The scattering length of the potential e^(−r) + 30e^(−5r) in the s wave, bounded by its Born series

In the continuum in three dimensions, H = −∇² + g v(r) (ħ = 1, mass ½), with v(r) = e^(−r) + 30e^(−5r). At zero energy and ℓ = 0 the radial function R approaches 1 − a/r. How tightly do N Born terms confine a at g = −0.7 and g = 10, and what changes with v multiplied by e^(−r)?

Bounds are rounded outwards (lower ones down, upper ones up), as is the limit on the eigenvalues x, but coefficients in formulas go to the nearest. Percentages, except shares of μ, come from the printed numbers.

Expand r R = Σ(−g)ⁿfₙ from the free solution f₀ = r. Later orders are bounded and solve −fₙ₊₁″ = v fₙ with fₙ₊₁(0) = 0. Then a = m₀g − m₁g² + m₂g³ − …, with mₙ = fₙ₊₁(∞).

v f₀ = r e^(−r) + 30r e^(−5r)
f₁ = 62/25 − (2 + r)e^(−r) − (12/25 + 6r/5)e^(−5r)
m₀ = 62/25 = 2.48
v f₁ = 62e^(−r)/25 − (2 + r)e^(−2r) + 372e^(−5r)/5 − (1512/25 + 156r/5)e^(−6r) − (72/5 + 36r)e^(−10r)
f₂ = 2269/900 − 62e^(−r)/25 + (3/4 + r/4)e^(−2r) − 372e^(−5r)/125 + (443/225 + 13r/15)e^(−6r) + (27/125 + 9r/25)e^(−10r)
m₁ = 2269/900 ≈ 2.521111
m₂ ≈ 3.099062, m₃ ≈ 3.986823, m₄ ≈ 5.191746, m₅ ≈ 6.783639, m₆ ≈ 8.872007

These are moments of a positive measure μ on the eigenvalues x of the Birman–Schwinger kernel K = √v (−∇²)⁻¹ √v, and a = ∫ g dμ/(1 + gx). Here Tr K = 11/5 = 2.2 and Tr K² = 283/150 ≈ 1.8867, which exceeds each x², so 0 < x < 1/0.72. For g > −0.72, Jensen's inequality for dμ shows that (62g/25)/(1 + 2269g/2232) is below a for repulsion and above it for attraction. For x dμ it gives a ≤ 62g/25 − (2269g²/900)/(1 + 1.22924g). For (1 − 0.72x)dμ, whose mean is (m₁ − 0.72m₂)/(m₀ − 0.72m₁) ≈ 0.435900, it gives a ≥ 0.968882g/(1 + 0.435900g) + 1.51112g/(1 + 25g/18). With m₀m₂ − m₁² ≈ 1.3297, m₀m₃ − m₁m₂ ≈ 2.0742 and m₁m₃ − m₂² ≈ 0.44704, the two-point Gauss rule sharpens the first formula to (62g/25 + 1.34760g²)/(1 + 1.55996g + 0.336201g²). Decimals are shown rounded, while these formulas, the Born sums and the bounds use unrounded ones. The tables use such rules for N moments, fixing nodes at the ends of the range as needed (Radau, Lobatto), and gaps are relative to a as found by direct integration.

At g = −0.7 the sector has no bound state, since 0.7 < 0.72:
N | Born sum | lower | upper | gap
1 | −1.736 | −62.5 | −1.7 | 396%
2 | −2.971 | −46.3 | −6.0 | 263%
3 | −4.034 | −39.1 | −10.5 | 186%
4 | −4.992 | −35.2 | −14.78 | 133%
5 | −5.864 | −24.6 | −15.294 | 61%
6 | −6.662 | −16.8 | −15.3407 | 9.5%
7 | −7.393 | −15.399 | −15.342400 | 0.37%
Direct integration (uncertified) gives −15.342479, so the four-term sum misses by 67% and the Gauss rule by 3.7%.

At g = 10 the series diverges, its radius being below m₀/m₁ ≈ 0.9837:
N | Born sum | lower | upper | gap
1 | 24.80 | 1.66 | 24.8 | 669%
2 | −227.3 | 2.22 | 7.87 | 163%
3 | 2872 | 2.82 | 5.84 | 87%
4 | −37000 | 3.17 | 4.83 | 48%
5 | 482200 | 3.22 | 3.65 | 12%
6 | −6301000 | 3.427 | 3.62 | 5.6%
7 | 8.242×10⁷ | 3.431 | 3.471 | 1.2%
Direct integration (uncertified) gives 3.458, so the upper bound has 83% of the slack at N = 4.

With v multiplied by e^(−r):
v f₀ = r e^(−2r) + 30r e^(−6r)
f₁ = 19/36 − (1/4 + r/4)e^(−2r) − (5/18 + 5r/6)e^(−6r)
m₀ = 19/36 ≈ 0.5277778
v f₁ = 19e^(−2r)/36 − (1/4 + r/4)e^(−4r) + 95e^(−6r)/6 − (70/9 + 25r/3)e^(−8r) − (25/3 + 25r)e^(−12r)
f₂ = 2125/6912 − 19e^(−2r)/144 + (3/128 + r/64)e^(−4r) − 95e^(−6r)/216 + (355/2304 + 25r/192)e^(−8r) + (25/288 + 25r/144)e^(−12r)
m₁ = 2125/6912 ≈ 0.3074363
m₂ ≈ 0.2118499, m₃ ≈ 0.1497464
Now Tr K = 13/12 ≈ 1.0833 and Tr K² = 77/144 ≈ 0.53472, so 0 < x < 1/1.36. For g > −1.36, 0.144220g/(1 + 0.176178g) + 0.383558g/(1 + 25g/34) ≤ a ≤ 19g/36 − (2125g²/6912)/(1 + 0.689085g). At g = −0.7 that is −0.6685 ≤ a ≤ −0.6604, around the integrated −0.66429, a gap of 1.2% instead of 186%. The Gauss rule (19g/36 + 0.116874g²)/(1 + 0.803956g + 0.0669133g²) gives a ≤ −0.66417. Numerically, the largest x is 1/1.406 instead of 1/0.7643, and its share of μ 79% instead of 71%.